Temple and Schur bounds for Cr₄Fe₂ as a doubly bridged pair of triangles

Sites 1, 6 are Fe³⁺ (s = 5/2); sites 2, 3, 4, 5 are Cr³⁺ (s = 3/2). H = Σ J Sᵢ·Sⱼ over 8 bonds (model values, cm⁻¹):
J = 20 on 1–2, 1–3, 5–6
J = 18 on 4–6
J = 8 on 2–3, 4–5
J = 6 on 2–5
J = 5 on 3–4
Bound E(S), the lowest energy of total spin S, and find the ground state's spin.

Bounds are rounded outwards (lower ones down, upper ones up), and the squared elements w and the terms of Schur's sum are rounded up. Errors and differences come from the printed numbers.

With S(…) summing spins, H is H₀ = 8 S₂·S₃ + 20 S₁·S(2,3) + 8 S₄·S₅ + 18 S(4,5)·S₆ plus V = 6 S₂·S₅ + 5 S₃·S₄ + 2 S₅·S₆. If S(2,3), S(1,2,3), S(4,5) and S(4,5,6) have spins a, b, c and d, H₀ has Kambe's levels ε = −6 a(a+1) + 10 b(b+1) − 5 c(c+1) + 9 d(d+1) − 226.25. Piece by piece,
  2 S₅·S(2,6) ≥ −2×(3/2)×(4 + 1) = −15
  4 S₂·S₅ ≥ −4×(3/2)×(3/2 + 1) = −15
  5 S₃·S₄ ≥ −5×(3/2)×(3/2 + 1) = −18.75
Pairs in several pieces get their full J: 4 + 2 = 6 on 2–5. So V ≥ −15 − 15 − 18.75 = −48.75.

By Weyl, a sector's nth level is at least its nth ε − 48.75; ρ is this bound for n = 2. Its first Kambe state has ⟨H⟩ = η ≥ E, where each bond of V adds J × projection factors × the dot product of the groups it joins. V's squared elements w to other states follow from 6j symbols, and only nonzero ones are listed. Temple gives E ≥ η − Σw/(ρ − η) if η < ρ. The Schur complement gives E ≥ L if L < ρ and Σ w/(ε − 48.75 − L) ≤ η − L.

S = 0, 43 multiplets: (a, b, c, d) = (3, 1/2, 3, 1/2) at ε = −344, (3, 1/2, 2, 1/2) at −314, (2, 1/2, 3, 1/2) at −308, (3, 3/2, 3, 3/2) at −287, …
  η = −344 + 6×(4/3)×(4/3)×(−3/4) + 5×(4/3)×(4/3)×(−3/4) + 2×(1/2)×(−10) = −1106/3, between −368.667 and −368.666, and ρ = −362.75.
  To (3, 1/2, 2, 1/2) at −314: w = (4×6 − 4×5 − 3×2)²×7/144 < 0.1945
  To (2, 1/2, 3, 1/2) at −308: w = (6 − 5)²×7/9 < 0.7778
  To (3, 3/2, 3, 3/2) at −287: w = (6 + 5)²×25/18 < 168.1
  To (2, 1/2, 2, 1/2) at −278: w = (6 + 5)²×49/144 < 41.18
  To (3, 3/2, 2, 3/2) at −257: w = (6 − 5)²×5/36 < 0.1389
  To (2, 3/2, 3, 3/2) at −251: w = (6 − 5)²×5/36 < 0.1389
  To (2, 3/2, 2, 3/2) at −221: w = (6 + 5)²×1/72 < 1.681
  Temple: E ≥ −368.667 − 212.2111/5.916 ≥ −404.54, worse than Weyl's −392.75.
  Schur: L = −374.02 works, as 0.1945/11.27 + 0.7778/17.27 + 168.1/38.27 + 41.18/47.27 + 0.1389/68.27 + 0.1389/74.27 + 1.681/104.27 ≤ 0.018 + 0.046 + 4.393 + 0.872 + 0.003 + 0.002 + 0.017 = 5.351 ≤ 5.353.

S = 1, 119 multiplets: (a, b, c, d) = (3, 1/2, 3, 1/2) at ε = −344, (3, 1/2, 3, 3/2) at −317, (3, 1/2, 2, 1/2) at −314, (3, 3/2, 3, 1/2) at −314, …
  η = −344 + 6×(4/3)×(4/3)×(1/4) + 5×(4/3)×(4/3)×(1/4) + 2×(1/2)×(−10) = −3142/9, between −349.1112 and −349.1111, and ρ = −365.75.
  To (3, 1/2, 3, 3/2) at −317: w = (6 + 5)²×80/81 < 119.51
  To (3, 1/2, 2, 1/2) at −314: w = (4×6 − 4×5 + 9×2)²×7/1296 < 2.6142
  To (3, 3/2, 3, 1/2) at −314: w = (6 + 5)²×80/81 < 119.51
  To (2, 1/2, 3, 1/2) at −308: w = (6 − 5)²×7/81 < 0.08642
  To (3, 1/2, 2, 3/2) at −287: w = (6 − 5)²×8/81 < 0.098766
  To (3, 3/2, 3, 3/2) at −287: w = (6 + 5)²×125/162 < 93.365
  To (3, 3/2, 2, 1/2) at −284: w = (6 − 5)²×35/81 < 0.4321
  To (2, 1/2, 3, 3/2) at −281: w = (6 − 5)²×35/81 < 0.4321
  To (2, 1/2, 2, 1/2) at −278: w = (6 + 5)²×49/1296 < 4.5749
  To (2, 3/2, 3, 1/2) at −278: w = (6 − 5)²×8/81 < 0.098766
  To (3, 3/2, 2, 3/2) at −257: w = (6 − 5)²×25/324 < 0.077161
  To (2, 1/2, 2, 3/2) at −251: w = (6 + 5)²×7/162 < 5.2284
  To (2, 3/2, 3, 3/2) at −251: w = (6 − 5)²×25/324 < 0.077161
  To (2, 3/2, 2, 1/2) at −248: w = (6 + 5)²×7/162 < 5.2284
  To (2, 3/2, 2, 3/2) at −221: w = (6 + 5)²×5/648 < 0.93365
  Temple fails, as η ≥ ρ.
  Schur: L = −374.9 works, as 119.51/9.15 + 2.6142/12.15 + 119.51/12.15 + 0.08642/18.15 + 0.098766/39.15 + 93.365/39.15 + 0.4321/42.15 + 0.4321/45.15 + 4.5749/48.15 + 0.098766/48.15 + 0.077161/69.15 + 5.2284/75.15 + 0.077161/75.15 + 5.2284/78.15 + 0.93365/105.15 ≤ 13.0613 + 0.2152 + 9.8363 + 0.0048 + 0.0026 + 2.3849 + 0.0103 + 0.0096 + 0.0951 + 0.0021 + 0.0012 + 0.0696 + 0.0011 + 0.067 + 0.0089 = 25.77 ≤ 25.7888.

S = 2, 171 multiplets: (a, b, c, d) = (3, 1/2, 3, 3/2) at ε = −317, (3, 3/2, 3, 1/2) at −314, (3, 1/2, 2, 3/2) at −287, (3, 3/2, 3, 3/2) at −287, …
  η = −317 + 6×(4/3)×(7/15)×(3/4) + 5×(4/3)×(7/15)×(3/4) + 2×(1/2)×(−17/2) = −9611/30, between −320.367 and −320.366, and ρ = −362.75.
  To (3, 3/2, 3, 1/2) at −314: w = (6 + 5)²×25/36 < 84.03
  To (3, 1/2, 2, 3/2) at −287: w = (4×6 − 4×5 + 15×2)²×8/1125 < 8.221
  To (3, 3/2, 3, 3/2) at −287: w = (6 + 5)²×49/90 < 65.88
  To (3, 3/2, 2, 1/2) at −284: w = (6 − 5)²×7/36 < 0.1945
  To (2, 1/2, 3, 3/2) at −281: w = (6 − 5)²×343/3600 < 0.09528
  To (2, 3/2, 3, 1/2) at −278: w = (6 − 5)²×5/72 < 0.06945
  To (3, 1/2, 3, 5/2) at −272: w = (6 + 5)²×24/25 = 116.16
  To (3, 3/2, 2, 3/2) at −257: w = (6 − 5)²×64/225 < 0.2845
  To (2, 1/2, 2, 3/2) at −251: w = (6 + 5)²×56/1125 < 6.024
  To (2, 3/2, 3, 3/2) at −251: w = (6 − 5)²×49/900 < 0.05445
  To (2, 3/2, 2, 1/2) at −248: w = (6 + 5)²×7/360 < 2.353
  To (3, 1/2, 2, 5/2) at −242: w = (6 − 5)²×8/125 = 0.064
  To (3, 3/2, 3, 5/2) at −242: w = (6 + 5)²×21/40 = 63.525
  To (2, 1/2, 3, 5/2) at −236: w = (6 − 5)²×21/50 = 0.42
  To (2, 3/2, 2, 3/2) at −221: w = (6 + 5)²×32/1125 < 3.442
  To (3, 3/2, 2, 5/2) at −212: w = (6 − 5)²×7/200 = 0.035
  To (2, 1/2, 2, 5/2) at −206: w = (6 + 5)²×7/250 = 3.388
  To (2, 3/2, 3, 5/2) at −206: w = (6 − 5)²×21/400 = 0.0525
  To (2, 3/2, 2, 5/2) at −176: w = (6 + 5)²×7/2000 = 0.4235
  Temple fails, as η ≥ ρ.
  Schur: L = −364.95 works, as 84.03/2.2 + 8.221/29.2 + 65.88/29.2 + 0.1945/32.2 + 0.09528/35.2 + 0.06945/38.2 + 116.16/44.2 + 0.2845/59.2 + 6.024/65.2 + 0.05445/65.2 + 2.353/68.2 + 0.064/74.2 + 63.525/74.2 + 0.42/80.2 + 3.442/95.2 + 0.035/104.2 + 3.388/110.2 + 0.0525/110.2 + 0.4235/140.2 ≤ 38.196 + 0.282 + 2.257 + 0.007 + 0.003 + 0.002 + 2.629 + 0.005 + 0.093 + 0.001 + 0.035 + 0.001 + 0.857 + 0.006 + 0.037 + 0.001 + 0.031 + 0.001 + 0.004 = 44.448 ≤ 44.583.

Diagonalization certifies −371.8935 ≤ E(0) ≤ −371.8934. Errors from that upper end, relative to η − E ≈ −368.666 + 371.8934 = 3.2274, with Schur and Ritz keeping the lowest Kambe states exactly:
  Weyl: ≥ −392.75 (646%)
  Temple: ≥ −404.54 (1012%)
  1 state: ≥ −374.02 (66%), ≤ −368.666 (100%)
  2 states: ≥ −374.00 (65%), ≤ −368.67 (99.9%)
  3 states: ≥ −373.97 (64%), ≤ −368.68 (99.6%)
  5 states: ≥ −371.930 (1.1%), ≤ −371.78 (3.5%)
  9 states: ≥ −371.923 (0.92%), ≤ −371.79 (3.2%)
  16 states: ≥ −371.8936 (<0.01%), ≤ −371.8924 (0.031%)
Second-order perturbation theory, −368.666 − 0.1945/30 − 0.7778/36 − 168.1/57 − 41.18/66 − 0.1389/87 − 0.1389/93 − 1.681/123 ≈ −372.28, is too low by 12% of η − E.

For other spins Weyl gives E(3) ≥ −335.75 from (3, 3/2, 3, 3/2), E(4) ≥ −290.75 from (3, 3/2, 3, 5/2), E(5) ≥ −240.75 from (3, 5/2, 3, 5/2), and no less for the rest. That leaves S = 0 and 1 open. With every sector diagonalized, E(0) ≤ −371.8934 and any other spin has E ≥ −360.778, so 0 is lowest, by at least 11.1154 cm⁻¹.